Four electrons on a sphere around a monopole

Four electrons move on a continuous sphere of radius R = 0.2 bohr, pierced evenly by two flux quanta (all Landau levels, no Zeeman term). In units of R and ħ²/mR², and with kinetic momenta π, H = Σ½πᵢ² + ΣV over six pairs, with V = 0.2/r along the chord r. E is the lowest level with S = 0, L = 0.

Bounds are rounded outwards (lower ones down, upper ones up); a tiny safety margin can shift even round values. Gaps come from the printed numbers.

Shells l = 1, 2, 3, 4, … have energies 0.5, 2.5, 5.5, 9.5, … This symmetry first occurs in the configuration (1)⁴, and has 1, 1, 3, 1, 2, 2, 3, … multiplets at kinetic energies 2, 4, 6, 8, 9, 10, 11, … So r ≤ 2 gives E ≥ 2 + 6 × 0.1 = 2.6.

In Legendre polynomials 1/r = ΣPₖ and r = 4/3 − (4/5)P₁ − (4/21)P₂ − (4/45)P₃ − … By exchange symmetry and angular momentum J, that state and the first of some other symmetries have these numbers of pairs.
pair | J | ⟨1/r⟩ = ⟨P₀⟩ + ⟨P₁⟩ + … | ⟨r⟩ | S = 0, L = 0 | S = 1, L = 1 | S = 0, L = 2 | S = 1, L = 0
(1)², antisymmetric | 1 | 1 − 1/4 − 1/20 = 7/10 | 54/35 | 3 | 4 | 3 | 3/2
(1)², symmetric | 0 | 1 − 1/2 + 1/10 = 3/5 | 12/7 | 4/3 | 1/3 | 1/3 | 0
(1)², symmetric | 2 | 1 + 1/4 + 1/100 = 63/50 | 198/175 | 5/3 | 5/3 | 8/3 | 3/2
(1)(2), antisymmetric | 1 | 1 − 3/10 + 1/10 − 3/35 = 5/7 | 164/105 | 0 | 0 | 0 | 1
(1)(2), antisymmetric | 2 | 1 + 1/15 − 1/5 − 1/35 = 88/105 | 416/315 | 0 | 0 | 0 | 3/2
(1)(2), symmetric | 1 | 1 − 1/5 − 1/5 + 3/35 = 24/35 | 32/21 | 0 | 0 | 0 | 1/2
For S = 0, L = 0, first order is 2 + 0.2 × (2.1000 + 0.8000 + 2.1000), so E ≤ 3.001. Bazley's V ≥ Π(ΠV⁻¹Π)⁻¹Π, with Π projecting on this configuration, puts 1/⟨r⟩ for ⟨1/r⟩, giving 2 + 0.2 × (1.9444 + 0.7778 + 1.4731) ≈ 2.839. The untouched levels start at 4, so E ≥ 2.839.

Projecting V + c on all products under a kinetic cut leaves the others above cut − 6c. For example 1/(V + 3.3) ≈ 0.287 − 0.0141P₁ − 0.0124P₂ − 0.0112P₃ − … Against Rayleigh–Ritz there, relative to the Coulomb shift 0.986:
cut | multiplets | c | lower | upper | gap | time
6 | 2 | 0.5 | 2.932 | 2.994 | 6.3% | 30 ms
11 | 10 | 1.3 | 2.960 | 2.988 | 2.8% | 0.13 s
16 | 23 | 2.1 | 2.967 | 2.987 | 2.0% | 0.46 s
23 | 58 | 3.3 | 2.972 | 2.986 | 1.4% | 6.8 s (with set-up for all rows)
At the last cut c = 0 would give 2.951. Altogether 2.972 ≤ E ≤ 2.986. In the trial state's main configurations, the projected (and trial) state has weight 0.997 (0.996) in (1)⁴, 0.002 (0.003) in (1)³(2) and 0.001 (0.001) in (1)²(2)², and its pairs average P₁ ≈ −0.173 (−0.173), P₂ ≈ −0.013 (−0.015) and P₃ ≈ −0.001 (−0.002).

The same method encloses those other symmetries' lowest levels.
symmetry | first in | first order | lowest level | against E
S = 1, L = 1 | (1)⁴ | 2 + 0.2 × (2.8000 + 0.2000 + 2.1000) ≈ 3.020 | [2.989, 3.007] | 0.003 to 0.035 above
S = 0, L = 2 | (1)⁴ | 2 + 0.2 × (2.1000 + 0.2000 + 3.3600) ≈ 3.132 | [3.085, 3.111] | 0.099 to 0.139 above
S = 1, L = 0 | (1)³(2) | 4 + 0.2 × (1.0500 + 1.8900 + 0.7143 + 1.2571 + 0.3429) ≈ 5.051 | [5.021, 5.041] | 2.035 to 2.069 above